Stretching zero-point energy of ethoxyacetylene

Consider the 6 bonds to hydrogen of ethoxyacetylene (SMILES C#COCC), with the dihedral C–C–O–C near 180°, leaving out all other motion: 1 and 2 are C–H (1.103 Å, a = 1.97 Å⁻¹); 3 and 4 are C–H (1.101 Å, a = 1.93 Å⁻¹); 5 is C–H (1.101 Å, a = 1.92 Å⁻¹); 6 is C–H (1.072 Å, a = 1.87 Å⁻¹). With Δrᵢ a bond's extension and aᵢ its Morse parameter, let xᵢ = aᵢΔrᵢ ∈ ℝ, pᵢ = −i∂/∂xᵢ and yᵢ = 1 − exp(−xᵢ). Wilson's kinetic matrix and B3LYP/def2-SVP force constants, rounded and without couplings under 0.4%, give symmetric matrices g and f. In cm⁻¹, H = p·gp + y·fy, with

p·gp = 70.4(p₁² + p₂²) + 67.5(p₃² + p₄²) + 66.8p₅² + 63.4p₆² − 3.4p₁p₂ − 3.3(p₃p₄ + p₃p₅ + p₄p₅),
y·fy = 33500(y₁² + y₂²) + 36000(y₃² + y₄²) + 36400y₅² + 46900y₆² + 560y₁y₂.

Bound its lowest eigenvalue E. All claims are about this model, not about experiment.

Bounds, including any figure marked "at least", are rounded outwards (lower ones down, upper ones up); within lower bounds, ε and d·η/2 are rounded up, and the bonds' energies down. The percentages below come from the printed numbers.

Uncoupled, each bond would be a Morse oscillator with energy √(gᵢᵢfᵢᵢ) − gᵢᵢ/4, in all 2·1518.1083 + 2·1541.9707 + 1542.6332 + 1708.5223 = 9371.3135. Since |2gᵢⱼpᵢpⱼ| ≤ ε(gᵢᵢpᵢ² + gⱼⱼpⱼ²) for ε = |gᵢⱼ|/√(gᵢᵢgⱼⱼ), and likewise for f, paying for the cross terms leaves the shares (0.975, 0.975, 0.95, 0.95, 0.95, 1) of the gᵢᵢ and (0.991, 0.991, 1, 1, 1, 1) of the fᵢᵢ. So E ≥ 2·1492.39 + 2·1503.34 + 1503.98 + 1708.52 = 9203.96, and with one quantum in bond 1 the next level is at least 12085.78.

Completing a square with any vector field F(x) gives p·gp ≥ div F − F·g⁻¹F. Take F = N(y − η) for a matrix N with diagonal d, so that div F = Σdᵢ(1 − yᵢ), and put η = f⁻¹d/2. What remains is a quadratic form, and

E ≥ tr N − d·η/2 whenever f − Nᵀg⁻¹N ⪰ 0.

For N = diag(1523.3, 1523.3, 1520.1, 1520.1, 1520.5, 1724.3) that matrix has the pivots 520, 7.05, 1730, 1300, 7.47, 3.94, and E ≥ 9331.6 − 98.17. The choice N = √(gf) makes the matrix vanish. Its trace is half the sum of the harmonic frequencies 3040.6, 3046.8, 3095.3, 3155.6, 3156.5, 3448.7, which before their rounding is at least 9471.6952. It has d = (1535.51, 1535.51, 1558.61, 1558.61, 1559.09, 1724.37) and η = (0.0227, 0.0227, 0.0216, 0.0216, 0.0214, 0.0184), whose unrounded values give d·η/2 ≤ 101.1837.

From above, take the product of exp(−bᵢ(1 − mᵢ)xᵢ + bᵢyᵢ), with b = (21.81, 21.81, 23.09, 23.09, 23.34, 27.2) and means ⟨y⟩ = m = (0.0227, 0.0227, 0.0217, 0.0217, 0.0214, 0.0184). Its energy is 4634.57 (kinetic) + 4635.77 (variances) + 101.27 (m·fm). Ritz's method multiplies it by polynomials in y. Each distance below is to the best opposite bound, 9370.519926 or 9370.519927, relative to the anharmonic correction 101.1837.

method | bound | distance | time
N diagonal | ≥ 9233.43 | 135% | 30 ms
N on bonds that meet (14 entries) | ≥ 9370.5115 | 0.0083% | 20 ms
N full (36 entries) | ≥ 9370.5115 | 0.0083% | 4 ms
degree 0 (1 function) | ≤ 9371.7 | 1.2% | 30 ms
degree 2 (28 functions) | ≤ 9370.537 | 0.017% | 30 ms
degree 4 (210 functions) | ≤ 9370.519949 | 2.3×10⁻⁵% | 50 ms
degree 6 (924 functions) | ≤ 9370.519927 | 9.9×10⁻⁷% | 50 ms

Temple's inequality, with the variance 0.001461 at degree 6 and the next level's bound 12085.78, gives E ≥ 9370.519926. That beats the full N. So 9370.519926 ≤ E ≤ 9370.519927 for ethoxyacetylene, and the uncoupled value is too high by at least 0.79.

Forcing some entries of N to zero, and maximizing its trace again, shows what the 5 kinds of pair with the largest |NᵢⱼNⱼᵢ| are worth; the loss is the fall in the lower bound. Couplings are relative to the geometric mean of the diagonal, and the correlation of the y's is the Ritz state's.

pairs | bonds | in g | in f | correlation | loss
(3,5) (4,5) | C–H, C–H | −0.025 | 0 | −0.012 | 53
(3,4) | C–H, C–H | −0.024 | 0 | −0.012 | 37
(1,2) | C–H, C–H | −0.024 | 0.008 | −0.016 | 24
(1,3) (2,4) | C–H, C–H | 0 | 0 | 0.000 | <0.3
(1,4) (2,3) | C–H, C–H | 0 | 0 | 0.000 | <0.3

For other masses, recalculate the full N, and the Ritz value at degree 6 with b and m adapted to the new g. A deuteron on bond 1 makes g₁₁ = 37.97 and 8970.5148 ≤ E ≤ 8970.5237. A deuteron on bond 3 makes g₃₃ = 36.37 and 8963.4335 ≤ E ≤ 8963.4430. A deuteron on bond 5 makes g₅₅ = 35.99 and 8963.1774 ≤ E ≤ 8963.1869. A deuteron on bond 6 makes g₆₆ = 34.18 and 8919.5572 ≤ E ≤ 8919.5656. In this model deuterium therefore prefers bond 6 (C–H), by at least 43 cm⁻¹.

Gaps and ratios use the printed bounds unless stated. Intermediate decimals and uncertified values are each rounded from full precision. The final lower bound is from Temple's inequality.